Free energy of a mixed-spin Heisenberg cluster of seven sites

Quantum spins a, b, c, d, g of size 1/2 and e, f of size 2 have H = ΣJ S·S′ = a·e + a·f + b·e + b·f + c·e + c·f + d·e + d·f + 3 b·g. With ħ and Boltzmann's constant 1, bound F = −T ln Z at T = 2.

Bounds are rounded outwards (lower ones down, upper ones up), and the gaps between them come from the printed numbers.

There are 2⁵ × 5² = 800 states. With X = S(S + 1) = 3/4 and 6, the means mₙ of Hⁿ over them are m₁ = 0, m₂ = ΣJ²XX′/3 = (8×(3/4)×6 + 9×(3/4)²)/3 = 219/16 and, with no triangles, m₃ = −ΣJ³XX′/6 = −(8×(3/4)×6 + 27×(3/4)²)/6 = −273/32. Exact integer traces give the next ones as 150693/256, −281277/256, 161293023/4096, −1139829243/8192.

Adding angular momenta, a·(e + f) ≥ −5/2, b·(e + f) ≥ −5/2, 3 b·g ≥ −9/4, c·(e + f) ≥ −5/2 and d·(e + f) ≥ −5/2, so H ≥ −49/4. Parallel spins give the ceiling 35/4.

Z/800 is the mean over the spectrum of φ(x) = exp(−(1/2)x), whose derivatives alternate in sign. A Gauss, Radau or Lobatto rule replaces the spectrum by a few weighted nodes with the same first K moments. It fixes none, one or both of those two ends as nodes, and the others are the roots of an orthogonal polynomial. By Hermite's remainder it overestimates Z if it has a node at −49/4, and otherwise underestimates it.
K = 2: Radau gives (219/2620) φ(−49/4) + 0.9164 φ(219/196) ≈ 38.21 + 0.52, so F ≥ −20.683.
   Radau gives 0.84834 φ(−219/140) + (219/1444) φ(35/4) ≈ 1.8546 + 0.0019, so F ≤ −14.606.
K = 3: Lobatto gives 0.04027 φ(−49/4) + 0.8619 φ(−315/748) + 0.09786 φ(35/4) ≈ 18.41 + 1.06 + 0.001, so F ≥ −19.308.
   Gauss, from the roots of 1168x² + 728x − 15987, gives 0.45803 φ(−4.0244) + 0.5420 φ(3.401) ≈ 3.426 + 0.099, so F ≤ −15.888.
K = 4: Radau, from the roots of 75184x² − 160104x − 797829, gives 0.018581 φ(−49/4) + 0.60996 φ(−2.362) + 0.37146 φ(4.492) ≈ 8.49 + 1.99 + 0.04, so F ≥ −18.076.
   Radau, from the roots of 19952x² + 86352x − 157467, gives 0.2514 φ(−5.710) + 0.6942 φ(1.382) + 0.05439 φ(35/4) ≈ 4.368 + 0.348 + 0.001, so F ≤ −16.471.
K = 5: Lobatto, from the roots of 889384x² + 1489454x − 8013039, gives 0.010485 φ(−49/4) + 0.3843 φ(−3.954) + 0.5637 φ(2.279) + 0.04153 φ(35/4) ≈ 4.793 + 2.775 + 0.180 + 0.001, so F ≥ −17.465.
   Gauss, from the roots of x³ + 1.553x² − 42.04x − 12.73, gives 0.13252 φ(−7.1693) + 0.6728 φ(−0.3001) + 0.1947 φ(5.916) ≈ 4.776 + 0.782 + 0.010, so F ≤ −16.803.
K = 6: Radau, from the roots of x³ − 2.2890x² − 33.856x + 28.044, gives 0.0067960 φ(−49/4) + 0.2418 φ(−5.222) + 0.62546 φ(0.8002) + 0.12597 φ(6.711) ≈ 3.107 + 3.292 + 0.419 + 0.004, so F ≥ −17.210.
   Radau, from the roots of x³ + 7.0623x² − 18.195x − 56.208, gives 0.067984 φ(−8.4297) + 0.51041 φ(−1.9875) + 0.3895 φ(3.355) + 0.03208 φ(35/4) ≈ 4.601 + 1.379 + 0.073 + 0.0004, so F ≤ −16.970.

Twenty traces took 0.2 s. Gaps are relative to −T ln 800 − F, which is 3.69 at the last row's midpoint, and some odd K are skipped.
K | F ≥ | F ≤ | gap
6 | −17.210 | −16.970 | 6.5%
7 | −17.103 | −17.028 | 2.0%
8 | −17.074 | −17.052 | 0.60%
9 | −17.0631 | −17.0578 | 0.14%
10 | −17.0606 | −17.0593 | 0.035%
12 | −17.059789 | −17.059744 | 0.0012%
14 | −17.0597572 | −17.0597560 | 3.3×10⁻⁵%
For the lower bound at K = 6, the bond-by-bond floor −57/4 gives −17.357, and the floor −11.03 from a certified diagonalization gives −17.136.

The susceptibility has χT = tr M²e^(−H/T)/Z, with M = ΣSᶻ. The same rules bound that trace, on the spectrum weighted by M², and it is divided by the opposite bound on Z. The mean of M² over all states is ΣX/3 = 21/4, that of M²H is (2/9)ΣJXX′ = 67/8, and higher powers of H give 5907/64, 5015/16, 4262241/1024, 33289189/2048. With K = 12:
T | F ≥ | F ≤ | χT ≥ | χT ≤
8 | −54.357 | −54.356 | 4.355 | 4.356
4 | −28.546 | −28.545 | 3.726 | 3.727
2 | −17.060 | −17.059 | 3.023 | 3.024
1 | −13.13 | −13.11 | 2.70 | 2.79
1/2 | −12.15 | −11.90 | 1.78 | 5.03